Weighted clusters for the spin-1/2 XXZ model on the square-kagome lattice with the short diagonals of its octagons, J = (1, 1, 1, 1), Δ = 2

Spins 1/2 sit on the infinite square-kagome lattice with the short diagonals of its octagons. Its 2D cell has six sites (A1, A2, B1 to B4), and B2(1,0) is B2 shifted by (1,0) cells. Each cell's 20 bonds form four symmetry classes:
class 1, J₁ = 1: A1–B1, A1–B2, A1–B3, A1–B4, A2–B1, A2–B2(1,0), A2–B3(1,−1), A2–B4(0,−1) (making a connected net)
class 2, J₂ = 1: B1–B2, B1–B4(0,−1), B2–B3(0,−1), B3–B4 (making squares)
class 3, J₃ = 1: A1–A2, A1–A2(−1,0), A1–A2(0,1), A1–A2(−1,1) (short diagonals, making a connected net)
class 4, J₄ = 1: B1–B2(1,0), B1–B4, B2–B3, B3–B4(−1,0) (short diagonals, making squares)
H = Σ J (SˣᵢSˣⱼ + SʸᵢSʸⱼ + Δ SᶻᵢSᶻⱼ) counts each bond once, with Δ = 2 and ħ = 1. Bound the ground-state energy per site, e.

Bounds are rounded outwards (lower ones down, upper ones up). Gaps and percentages come from the printed numbers.

Let t₁, t₂, t₃, t₄ be the means of ⟨SˣSˣ + SʸSʸ⟩ over each class and z₁, z₂, z₃, z₄ those of ⟨SᶻSᶻ⟩ over each class. Then e = (4/3)t₁ + (2/3)t₂ + (2/3)t₃ + (2/3)t₄ + (8/3)z₁ + (4/3)z₂ + (4/3)z₃ + (4/3)z₄. One bond splits by its total Sᶻ, with levels −1, 0, 0.5. Term by term, e ≥ −(10/3) × 1 > −3.3334.

Any state bounds e from above. These repeat a unit along the given cell vectors, perhaps with commuting or disjoint gates on top, so that interval arithmetic can evaluate them on the infinite lattice.
optimized unit | repeated by | e ≤
six unentangled spins | (1,0) (0,1) | −1 + 10⁻⁶
six spins with 20 commuting gates exp(−iθSᶻSᶻ), one a bond, in local axes | (1,0) (0,1) | −1.0937
one 12-site cluster | (1,1) (1,−1) | −1.0628
one 12-site cluster joined by three 4-site gates | (1,1) (1,−1) | −1.0957

For Anderson's cluster bound, spread one cell's total couplings, 8 for t₁, 4 for t₂, 4 for t₃, 4 for t₄, 16 for z₁, 8 for z₂, 8 for z₃ and 8 for z₄, over the matching terms in a cluster, to make an operator W. Averaged over its symmetry copies, ⟨W⟩ = 6e in the ground state, so e ≥ λ/6 for its lowest eigenvalue λ. The weights can be tuned, and other terms added with weights that cancel over equivalent places, since neither changes that average. These are five of 38 clusters tried with tuned weights, each the best trade-off of bound and simplicity in its size range, except IV, picked as a weaker contrast:
I, a triangle with four of its ten neighbours: A1, B1, B4, B2, B3, A2, A2(0,1)
II, a class-1 bond with seven of its nine neighbours: A1, B1, B2, B4, B3, A2, B4(0,−1), A2(−1,0), B2(1,0)
III, a class-1 bond with eight of its nine neighbours and two further sites: A1, B1, B2, B4, B3, A2, B4(0,−1), A2(−1,0), B2(1,0), B3(0,−1), A1(0,−1), A2(−1,1)
IV, a triangle with six of its ten neighbours and three further sites: A1, B1, B4, A2, A2(0,1), A1(1,0), B2(1,0), B3(1,0), B2, B3, B1(1,0), B4(1,0)
V, a triangle with its ten neighbours and one further site: A1, B1, B2, A2, A2(−1,0), A1(0,−1), B3(0,−1), B4(0,−1), B3, B4, B1(−1,0), B2(1,0), A2(0,1), A2(−1,1)

The table has certified lower bounds on e, with the number of free weights in brackets. The gap is from a row's best bound to the best trial state's energy, relative to that energy's magnitude, 1.0957.
cluster | sites | bonds by class | equal weights | tuned weights | added pair terms | added four-site terms | gap | seconds
I | 7 | 6+2+2+2 | −1.4032 | −1.3681 (6) | none free | −1.3681 (17) | 25% | 0.2
II | 9 | 8+3+2+3 | −1.4092 | −1.2335 (24) | −1.2130 (42) | not run | 11% | 0.8
III | 12 | 12+5+5+3 | −1.2395 | −1.1682 (42) | −1.1489 (90) | not run | 4.9% | 28
IV | 12 | 12+4+4+6 | −1.2950 | −1.2680 (8) | −1.2674 (12) | not run | 16% | 2
V | 14 | 14+5+6+4 | −1.2221 | −1.1381 (24) | −1.1240 (54) | not run | 2.6% | 54
On V, tuned weights close 66% of the gap from −1.2221 and added pair terms 11%. The 9 sites of II beat the 12 of IV by 0.0544.

Number the sites of IV from 1 to 12. Each row's terms share its weight evenly.
for | terms | equal weight | mean in a ground state of that W | tuned weight
t₁ | 1–2, 1–3, 6–7, 6–8 | 8/3 | 0.012 | 3.9
t₁ | 1–9, 1–10, 6–11, 6–12 | 8/3 | −0.028 | 2.1
t₁ | 2–4, 3–5, 4–7, 5–8 | 8/3 | −0.042 | 2
t₂ | 2–9, 3–10, 7–11, 8–12 | 4 | −0.327 | 4
t₃ | 1–4, 1–5, 4–6, 5–6 | 4 | −0.280 | 4
t₄ | 2–3, 7–8 | 4/3 | −0.151 | 1.6
t₄ | 2–7, 3–8 | 4/3 | −0.079 | 1.9
t₄ | 9–10, 11–12 | 4/3 | −0.180 | 0.5
z₁ | 1–2, 1–3, 6–7, 6–8 | 16/3 | 0.013 | 8.1
z₁ | 1–9, 1–10, 6–11, 6–12 | 16/3 | −0.016 | 7
z₁ | 2–4, 3–5, 4–7, 5–8 | 16/3 | −0.023 | 0.9
z₂ | 2–9, 3–10, 7–11, 8–12 | 8 | −0.223 | 8
z₃ | 1–4, 1–5, 4–6, 5–6 | 8 | −0.192 | 8
z₄ | 2–3, 7–8 | 8/3 | −0.159 | 5.5
z₄ | 2–7, 3–8 | 8/3 | −0.120 | 4
z₄ | 9–10, 11–12 | 8/3 | −0.165 | −1.5
Equal weights let z₁ be −0.023 on 2–4 but 0.013 on the equivalent 1–2. Tuning gives these two terms the weights 0.23 and 2.0, and both means become −0.002 in a mixture of the tuned W's lowest states. For total Sᶻ = 0, 1, 2, 3, 4, W's lowest levels are −7.6075, −7.5593, −7.6060, −5.3946, −2.1881, and no other sector goes below the least of them. With these rounded weights, interval Cholesky factorization proves W ≥ −7.6076, so e ≥ −1.2680.

The best lower bound is the table's entry for V with added pair terms, whose certificate isn't printed. So −1.1240 ≤ e ≤ −1.0957, which is 0.0957 to 0.1240 below the unentangled state's −1.
uncertified mean | optimum of cluster V | best trial state | difference × coefficient in e
t₁ | −0.0245 | −0.0206 | 0.0052
t₂ | −0.1144 | −0.0778 | 0.0244
t₃ | −0.1204 | −0.0778 | 0.0284
t₄ | −0.1157 | −0.0776 | 0.0254
z₁ | −0.0030 | −0.0017 | 0.0035
z₂ | −0.2134 | −0.2283 | −0.0199
z₃ | −0.2097 | −0.2249 | −0.0203
z₄ | −0.2140 | −0.2281 | −0.0188
The last column adds up to 0.0279, which differs from cluster V's gap of 0.0283 owing to rounding.

Retuning cluster III, without added terms, at other values of Δ gives these bounds, beside some of its uncertified means:
Δ | e ≥ | z₁ | z₂ | z₃ | z₄
0.5 | −0.7004 | −0.01 | −0.06 | −0.09 | −0.08
1 | −0.8059 | −0.02 | −0.12 | −0.13 | −0.12
1.5 | −0.9696 | −0.01 | −0.18 | −0.17 | −0.19
2.5 | −1.3850 | −0.01 | −0.22 | −0.21 | −0.23
3 | −1.6124 | −0.004 | −0.23 | −0.22 | −0.23
4 | −2.0838 | −0.002 | −0.24 | −0.23 | −0.24
Used as a trial state at another Δ, the original ground state has energy e + ((4/3)z₁ + (2/3)z₂ + (2/3)z₃ + (2/3)z₄)(Δ − 2), which can't be below that row's bound. Since e ≤ −1.0957, Δ = 4 gives (4/3)z₁ + (2/3)z₂ + (2/3)z₃ + (2/3)z₄ ≥ (−2.0838 + 1.0957)/2 ≥ −0.495 and Δ = 1 gives (4/3)z₁ + (2/3)z₂ + (2/3)z₃ + (2/3)z₄ ≤ (−0.8059 + 1.0957)/(−1) ≤ −0.289.